Temple and Schur bounds for Fe₄ as a sulfide-bridged cubane

Sites 1, 4 are Fe²⁺ (s = 2); sites 2, 3 are Fe³⁺ (s = 5/2). H = Σ J Sᵢ·Sⱼ over 6 bonds (model values, cm⁻¹):
J = 400 on 2–3
J = 200 on 1–3, 2–4, 3–4
J = 180 on 1–2
J = 50 on 1–4
Bound E(S), the lowest energy of total spin S, and find the ground state's spin.

Bounds are rounded outwards (lower ones down, upper ones up), and the squared elements w and the terms of Schur's sum are rounded up. Errors and differences come from the printed numbers.

With S(…) summing spins, H is H₀ = 50 S₁·S₄ + 400 S₂·S₃ + 200 S(1,4)·S(2,3) plus V = −20 S₁·S₂. If S(1,4) and S(2,3) have spins a and b, H₀ has Kambe's levels ε = −75 a(a+1) + 100 b(b+1) + 100 S(S+1) − 3800. Also −20 S₁·S₂ ≥ −20×2×(5/2) = −100.

By Weyl, a sector's nth level is at least its nth ε − 100; ρ is this bound for n = 2. Its first Kambe state has ⟨H⟩ = η ≥ E, where each bond of V adds J × projection factors × the dot product of the groups it joins. V's squared elements w to other states follow from 6j symbols, and only nonzero ones are listed. Temple gives E ≥ η − Σw/(ρ − η) if η < ρ. The Schur complement gives E ≥ L if L < ρ and Σ w/(ε − 100 − L) ≤ η − L.

S = 2, 18 multiplets: (a, b) = (4, 2) at ε = −4100, (3, 1) at −3900, (2, 0) at −3650, (3, 2) at −3500, …
  η = −4100 − 20×(1/2)×(1/2)×(−10) = −4050, and ρ = −4000.
  To (3, 1) at −3900: w = 20²×144/35 < 1646
  To (3, 2) at −3500: w = 20²×9/28 < 128.6
  To (4, 3) at −3500: w = 20²×135/56 < 964.3
  To (3, 3) at −2900: w = 20²×81/1960 < 16.54
  Temple: E ≥ −4050 − 2755.44/50 ≥ −4105.2.
  Schur: L = −4074.5 works, as 1646/74.5 + 128.6/474.5 + 964.3/474.5 + 16.54/1074.5 ≤ 22.1 + 0.28 + 2.04 + 0.02 = 24.44 ≤ 24.5.

S = 3, 20 multiplets: (a, b) = (4, 1) at ε = −3900, (3, 0) at −3500, (4, 2) at −3500, (3, 1) at −3300, …
  η = −3900 − 20×(1/2)×(1/2)×(−5) = −3875, and ρ = −3600.
  To (3, 0) at −3500: w = 20²×15/4 = 1500
  To (4, 2) at −3500: w = 20²×6 = 2400
  To (3, 1) at −3300: w = 20²×27/112 < 96.43
  To (3, 2) at −2900: w = 20²×2/7 < 114.3
  Temple: E ≥ −3875 − 4110.73/275 ≥ −3890.0.
  Schur: L = −3888.9 works, as 1500/288.9 + 2400/288.9 + 96.43/488.9 + 114.3/888.9 ≤ 5.2 + 8.31 + 0.2 + 0.13 = 13.84 ≤ 13.9.

S = 1, 13 multiplets: (a, b) = (3, 2) at ε = −3900, (4, 3) at −3900, (2, 1) at −3850, (1, 0) at −3750, …
  η = −3900 − 20×(1/2)×(1/2)×(−8) = −3860. The lowest ε is degenerate, so Weyl's E ≥ −4000 stands.

S = 0, 5 multiplets: (a, b) = (0, 0) at ε = −3800, (1, 1) at −3750, (2, 2) at −3650, (3, 3) at −3500, …
  η = −3800 + 0 = −3800, and ρ = −3850.
  To (1, 1) at −3750: w = 20²×35/2 = 7000
  Temple fails, as η ≥ ρ.
  Schur: L = −3912.4 works, as 7000/62.4 ≤ 112.18 ≤ 112.4. Weyl's −3900 is better.

Diagonalization certifies −4061.7969 ≤ E(2) ≤ −4061.7968. Errors from that upper end, relative to η − E ≈ −4050 + 4061.7968 = 11.7968, with Schur and Ritz keeping the lowest Kambe states exactly:
  Weyl: ≥ −4200 (1172%)
  Temple: ≥ −4105.2 (368%)
  1 state: ≥ −4074.5 (108%), ≤ −4050 (100%)
  2 states: ≥ −4062.47 (5.7%), ≤ −4059.1 (23%)
  3 states: ≥ −4062.37 (4.9%), ≤ −4059.5 (19%)
  5 states: ≥ −4061.812 (0.13%), ≤ −4061.731 (0.56%)
  9 states: ≥ −4061.7971 (<0.01%), ≤ −4061.7953 (0.013%)

For other spins Weyl gives E(4) ≥ −3400 from (4, 0), E(5) ≥ −2200 from (4, 1), E(6) ≥ −600 from (4, 2), and no less for the rest. So S = 2 is lowest, by between −4000 + 4061.7968 = 61.7968 and −3875 + 4061.7969 = 186.7969 cm⁻¹.